Error bounds on the occupation of π₇ in maltol

Maltol, C₆H₆O₃, has the SMILES Cc1occc(=O)c1O, whose order numbers its heavy atoms. Its heavy atoms are held planar, with these (x, y, z) in Å and their images under x → −x: C1 (0, 0.49, −2.22), C2 (0, 0.03, −0.80), O3 (0, −1.33, −0.67), C4 (0, −1.89, 0.56), C5 (0, −1.18, 1.71), C6 (0, 0.26, 1.66), O7 (0, 1.05, 2.62), C8 (0, 0.82, 0.30), O9 (0, 2.17, 0.25), H on C1 (0, 1.58, −2.26), H on C1 (0.88, 0.12, −2.76), H on O9 (0, 2.43, 1.20). The other hydrogens lie on the outer bisectors, with C–H = 1.09 Å. π means odd in x. Ĥ is the Coulomb Hamiltonian of 8 of its 12 valence π electrons (58 electrons in all are frozen) in 8 orbitals: π₃² π₄² π₅² π₆² of Hartree–Fock (RHF) in 6-31G, and the 4 virtual π combinations closest to the STO-3G space. Its rounded integrals define a finite-basis problem, not the continuum one. Energies are in mEh, with totals counted from E(RHF) = −455.056 Eh. The Fock levels are π₃ −577 (44% on C1), π₄ −532 (34% on O7), π₅ −396 (40% on C5), π₆ −341 (27% on C8), π₇ 134 (30% on C6), π₈ 209, π₉ 383 (31% on C6) and π₁₀ 657 (49% on H). Percentages are uncertified weights of orbitals on atoms (all H together) and, below, of vectors in excitations i → a of the RHF determinant (only the largest are listed).

ψ is the lowest of 1764 ¹A′ states (in Cs), and A is the occupation of π₇, the number of electrons in that orbital. Operators are projected on these states. Enclose ⟨A⟩ in ψ from the means E, a and standard deviations σ, Δ of Ĥ, A in trial states φ: configuration interaction with at most a given number of unpaired electrons, the seniority. A sharp floor under the second level may be used. Bounds are rounded outwards. Widths are taken from the printed bounds; other table entries, intermediate steps and diagnostics use unrounded values.

As an exception, ratios quoted in the text come from the printed numbers. Bounds on sin θ are rounded up, and the worst-case cos θ down.

The one-electron matrix of A has the rounded eigenvalues 0 (×7), 1. Filling the unrounded ones from either end with 4 pairs gives A₋ = 0 ≤ A ≤ A₊ = 2. The determinant is an eigenstate of A, with Δ = 0, and its σ² = 238² is 16% π₃² → π₁₀², 6.7% π₅² → π₈² and 5.2% π₆² → π₇². The second ¹A′ level (71% π₆ → π₇), rounded down, is β = 218. A verified Cholesky factorization of Ĥ − β plus a rank-one term proves that only ψ lies below it (this step needs the whole matrix, and is not timed below).

Write ψ = φ cos θ + χ sin θ, with χ ⊥ φ. Any admixture of levels above β adds to the spread of φ's energy, so (Temple, Eckart) tan θ ≤ σ/(β − E), which for seniority 0 is 193.4/(218 + 24.0): at worst, sin θ = 0.6244 and cos θ = 0.7811. If B ⪰ 0 has mean b in φ, Cauchy–Schwarz gives ⟨B⟩ ≥ ⟨ψ|B|φ⟩²/b ≥ (b cos θ − Δ sin θ)²/b for a positive bracket (Weinhold). Here a = 0.020 and Δ = 0.1992. For B = A the bracket is 0.020×0.7811 − 0.1992×0.6244 = −0.109, which adds nothing to A₋. For B = 2 − A the bracket is 1.980×0.7811 − 0.1992×0.6244 = 1.422, so ⟨A⟩ ≤ 2 − 1.422²/1.980 ≈ 0.98.

The same steps for each trial state, with the milliseconds taken to find it, give:
φ | dimension | ms | E | σ | a | Δ | sin θ ≤ | lower | upper
RHF | 1 | <0.1 | 0.0 | 238 | 0.000 | 0 | 0.738 | A₋ | 1.09
seniority 0 | 70 | 0.4 | −24.0 | 193 | 0.020 | 0.199 | 0.625 | A₋ | 0.98
seniority 2 | 630 | 20 | −48.8 | 122 | 0.052 | 0.292 | 0.417 | A₋ | 0.61
seniority 4 | 1470 | 350 | −63.2 | 18.7 | 0.068 | 0.323 | 0.0665 | 0.031 | 0.120
seniority 6 | 1750 | 540 | −63.4 | 2.22 | 0.069 | 0.324 | 0.00789 | 0.063 | 0.075

The width at seniority 6 is 17% of 0.0688, the distance from RHF's 0 to the uncertified true 0.0688.

Diagonalization (uncertified) gives E₀ = −63.37 and ⟨A⟩ = 0.0688, and locates the slack. For some of the trial states, the table compares the bound on sin θ that an exact E₀ would allow with the true value, and then shows what the error χ is made of and how much it changes ⟨A⟩:
φ | E − E₀ | Eckart's √((E − E₀)/(β − E₀)) | true sin θ | χ | cosine of χ and (A − a)φ | linear term, sin 2θ ⟨χ, Aφ⟩ | ⟨A⟩ − a
seniority 0 | 39 | 0.38 | 0.22 | 89% doubles | 0.11 | 0.0098 | 0.049
seniority 2 | 15 | 0.23 | 0.13 | 93% doubles | 0.081 | 0.0059 | 0.017
seniority 4 | 0.20 | 0.027 | 0.011 | 70% triples | 0.081 | 0.00058 | 0.00071
seniority 6 | 0.0022 | 0.0029 | 0.0010 | 99% quadruples | 0.0058 | 3.9×10⁻⁶ | 4.8×10⁻⁶

At seniority 2, the bound on sin θ is 3.2 times the truth: it allows for an error only 281 above E₀, while the root-mean-square excitation is 977.

With seniority 6's sin θ ≤ 0.00789, other observables are bounded too:
observable | range | RHF | a | Δ | lower | upper
dipole moment μ_z, Σqz over all charges q, about the centre of nuclear charge (in D) | [−52, 56] | −2.02 | −1.26 | 6.70 | −1.37 | −1.14
spatial extent, Σr² over the 8 active electrons, about the centre of nuclear charge (in a₀²) | [85, 209] | 156.41 | 155.40 | 13.8 | 155.18 | 155.63